Diffusion coefficient of an exclusion process with longer or concerted jumps

Each site of an infinite chain is empty (0) or holds a particle (1). Strings of adjacent sites change at these rates:
0100 ⇌ 0010: 1 both ways
0101 ⇌ 0011: 1 both ways
1100 ⇌ 1010: 1 both ways
1101 ⇌ 1011: 2 both ways
100 ⇌ 001: 1 both ways
1100 ⇌ 0011: 1 both ways
In equilibrium the sites are independent, and 0, 1 have probabilities 1/3, 2/3. Particles are conserved, so there is no gap: if nothing else is conserved, hydrodynamics predicts that a wave of small wave number k relaxes at the rate Dk². Bound the Green–Kubo coefficient D.

Bounds are rounded outwards (lower ones down, upper ones up). Percentages come from the printed bounds, and the one after “at least” is rounded down.

The density is 2/3, and the particle number's variance per site is χ = 2/9. By the Varadhan–Spohn formula, Dχ is the infimum of ΣPc(d + δG)². The sum is over the forward moves, of probability P, rate c and particle displacement d, and δG is the change in any weighted count G of local patterns. G = 0 gives Dχ ≤ (2/81) + (4/81) + (4/81) + (8/81)(2) + (2/27)(4) + (4/81)(16) = 38/27, so D ≤ 19/3.

Upper bounds. Let N count a pattern, with * for any site. Scaling one count optimally removes b²/A, where b = ΣPc·d·δG and A = ΣPc·δG². For G = N(1*11) − N(11*1), the flux Pc splits by (d, δG) as (1, −1): 320/6561, (1, 0): 1370/6561, (1, 1): 368/6561, (1, 2): 16/2187, (2, −2): 32/19683, (2, −1): 304/19683, (2, 0): 262/6561, (2, 1): 304/19683, (2, 2): 32/19683, (4, −2): 16/6561, (4, −1): 112/6561, (4, 0): 196/6561. The distinct gains from a pattern of up to 4 sites that contains no 0, alone or less its mirror image:
G | b | A | D ≤
N(1*11) | −8/243 | 1472/6561 | 6.312
N(1*11) − N(11*1) | −16/243 | 448/2187 | 6.239

Lower bounds. Take other reversible rates a, of either sign, on the same moves, such that forward minus backward rates in a window equal h(window less its last site) − h(window less its first). Then ΣPa·δG = 0 for every G, and Cauchy–Schwarz gives Dχ ≥ (ΣPad)²/Σ(Pa²/c).
With each rule padded to 4 sites (an odd extra site goes on the right), take a = 4 for 0100→0010, 1 for 0101→0011, 1 for 1100→1010, 5 for 1101→1011, 4 for 1000→0010, 4 for 1001→0011, 7 for 1100→0011. Then h = 8[*1*] + 4[*11] + 4[1**] + 3[1*1] − 7[111], where brackets test a pattern. So Dχ ≥ (8/3)²/(16/3), and D ≥ 6.
With each rule padded to 6 sites (an odd extra site goes on the right), take a = 5 for 001000→000100, 6 for 001001→000101, 6 for 101000→100100, 7 for 101001→100101, 2 for 001010→000110, 1 for 001011→000111, 4 for 101010→100110, 3 for 101011→100111, 2 for 011000→010100, 4 for 011001→010101, 1 for 111000→110100, 3 for 111001→110101, 10 for 011010→010110, 9 for 011011→010111, 9 for 111010→110110, 8 for 111011→110111, 10 for 010000→000100, 10 for 010001→000101, 8 for 010010→000110, 9 for 010011→000111, 8 for 110000→100100, 8 for 110001→100101, 6 for 110010→100110, 7 for 110011→100111, 15 for 011000→000110, 14 for 011001→000111, 15 for 111000→100110, 14 for 111001→100111. Then h = 15[**1**] + [**1*1] + 10[**11*] − 2[**111] + 10[*1***] − [*1**1] + 4[*1*1*] + 2[*1*11] − 15[*111*] + [1**1*] − [1**11] + [1*1**] + [1*1*1] − 2[1*11*] − 2[11***] + 2[11*1*] + [11*11] − [111*1]. So Dχ ≥ (142/27)²/(4930/243), and D ≥ 6.135.

Optimizing over all patterns, or all such rates, within a window:
sites | independent choices of a | D ≥ | D ≤ | seconds
2 | – | – | 6.334 | 0.01
3 | – | – | 6.334 | <0.01
4 | 4 | 6.000 | 6.239 | 0.01
5 | – | – | 6.231 | 0.03
6 | 11 | 6.139 | 6.2265 | 0.2
7 | – | – | 6.2251 | 0.5
8 | 37 | 6.202 | 6.2246 | 2
10 | 139 | 6.2180 | – | 2

So 6.2180 ≤ D ≤ 6.2246, a width of 0.11% of the upper bound. The uncorrelated estimate G = 0 is too high by at least 1.7%. With the same rates at other densities (a on 8 sites, G on 7):
density | bound from G = 0 | D ≥ | D ≤
2/11 | 6.686 | 6.633 | 6.642
2/5 | 7.400 | 7.254 | 7.281
6/7 | 4.266 | 4.224 | 4.231
18/19 | 2.906 | 2.899 | 2.900